Lowest energy at 2/3 flux quantum per cell in an oblique lattice with plane group p1

A spinless charge in the infinite plane has H = (−i∇ − A)² + V, with

V = −0.1 C₁ + 0.1 C₂ − 0.05 C₃
C₁ = cos x
C₂ = cos y
C₃ = sin(x + y)

The coordinates are the phases bᵢ·r of the cell's reciprocal basis, so ∇² = ∂x² + 0.5∂x∂y + 1.25∂y², with energies in units of ħ²b₁²/2m. Reciprocal vectors G = (h, j) have integer entries, and |G|² = h² + 0.5hj + 1.25j². Lengths are in units of 1/b₁. The field B = curl A is uniform, and B times the cell's area is 2π × 2/3. Bound the bottom E₀ of the spectrum.

Bounds are rounded outwards (lower ones down, upper ones up) unless marked ≈, and the factors exp(−X/2) and √(1 − exp(−X)) below are rounded up. Percentages come from the printed numbers.

The cell's area is 4π²/√1.1875, so B ≈ 0.11562339, and without V the Landau levels are (2n + 1)B. Term by term V ≥ −(0.1×1 + 0.1×1 + 0.05×1) = −0.25, and subdividing the cell proves V ≥ v = −0.221. Hence E₀ ≥ B + v ≥ −0.1054. By the diamagnetic inequality, E₀ is also at least its value with no field, which plane waves put above −0.0095. To mix the two, let K = (−i∇ − A)² ≥ B and write H = 0.7K + (0.3K + V). The bracket is at least the bottom of −0.3∇² + V, which plane waves put above −0.0306. So E₀ ≥ 0.7B − 0.0306 ≥ 0.0503, better than either.

Let P project on the lowest Landau level. It turns a wave exp(iG·r) into exp(−X/2) times a unitary, with X = |G|²/2B. These are the waves of V and V²:

wave | G² | sum of coefficients' sizes ≤ | X | exp(−X/2) ≤
C₁ | 1 | 1 | 4.32 | 0.116
C₂ | 1.25 | 1 | 5.405 | 0.068
C₃ | 2.75 | 1 | 11.9 | 0.003
C₄ = sin x | 1 | 1 | 4.32 | 0.116
C₅ = sin y | 1.25 | 1 | 5.405 | 0.068
C₆ = cos(x − y) | 1.75 | 1 | 7.57 | 0.023
C₇ = cos(x + y) | 2.75 | 1 | 11.9 | 0.003
C₈ = cos 2x | 4 | 1 | 17.3 | 0.001
C₉ = cos 2y | 5 | 1 | 21.6 | 0.001
C₁₀ = sin(2x + y) | 6.25 | 1 | 27.0 | 0.001
C₁₁ = sin(x + 2y) | 7 | 1 | 30.3 | 0.001
C₁₂ = cos(2x + 2y) | 11 | 1 | 47.6 | 0.001

So ‖PVP‖ ≤ 0.1×0.116 + 0.1×0.068 + 0.05×0.003 = 0.01855. Each wave leaks out of the level with amplitude √(1 − exp(−X)), so the squared coupling to higher levels is at most (0.1×0.994 + 0.1×0.998 + 0.05×1)² ≤ 0.0622. It's also at most ‖PV²P‖, and
V² = 0.01125 − 0.005 C₄ + 0.005 C₅ − 0.01 C₆ − 0.01 C₇ + 0.005 C₈ + 0.005 C₉ + 0.005 C₁₀ − 0.005 C₁₁ − 0.00125 C₁₂
makes that at most 0.01125 + 0.005×0.116 + 0.005×0.068 + 0.01×0.023 + 0.01×0.003 + 0.005×0.001 + 0.005×0.001 + 0.005×0.001 + 0.005×0.001 + 0.00125×0.001 ≤ 0.0125. The two blocks of H are at least B − 0.01855 ≥ 0.09707 and 3B + v ≥ 0.12587. The 2×2 matrix with that diagonal and squared coupling 0.0125 gives E₀ ≥ −0.0013, which is no improvement. From above, the level's Gaussian state damps each wave by exp(−X). Centred at (0, 1)π, where C₁ ≈ 1.00, C₂ ≈ −1.00 and C₃ ≈ 0, it gives E₀ ≤ 0.1139.

The unitaries for (1, 0) and (0, 1) commute up to exp(±2πi × 3/2), so they reduce to 2×2 clock and shift matrices, times phases exp(iθ₁) and exp(iθ₂). Now let P keep N levels. At each θ, Ritz's method gives an upper bound. Any E < (2N + 1)B + v is a lower one if no eigenvalue falls below it on subtracting [PV²P − (PVP)²]/[(2N + 1)B + v − E] (Schur). The best state's energy is stationary in θ, so a grid of half-spacing δ misses it by at most ½Σ|V(G)|(|h| + |j|)²δ² ≈ 0.200δ², an allowance that the lower bounds include.

N | (2N + 1)B + v | E₀ ≥ | E₀ ≤ | width/(B − E₀) | allowance for θ | time
1 | 0.13 | 0.0058 | 0.1024 | 402% | 0.0015 | 0.2 s
2 | 0.36 | 0.0641 | 0.1024 | 159% | 0.00017 | 0.5 s
4 | 0.82 | 0.0860 | 0.0985 | 52% | 0.00017 | 0.6 s
8 | 1.74 | 0.0911 | 0.0929 | 7.5% | 1.9×10⁻⁵ | 1.0 s
32 | 7.29 | 0.0915944 | 0.0915968 | 0.010% | 2.1×10⁻⁶ | 5.6 s

So 0.0915944 ≤ E₀ ≤ 0.0915968, and the lattice lowers the energy by between 0.0240265 and 0.0240290. At other fields:

flux quanta | B | E₀ | B − E₀
0 | 0 | [−0.0095, −0.0094] | [0.0094, 0.0095]
2/3 | 0.11562339 | [0.0915944, 0.0915968] | [0.0240265, 0.0240290]
1 | 0.17344 | [0.1273, 0.1275] | [0.0459, 0.0462]
2 | 0.34687 | [0.2786, 0.2788] | [0.0680, 0.0683]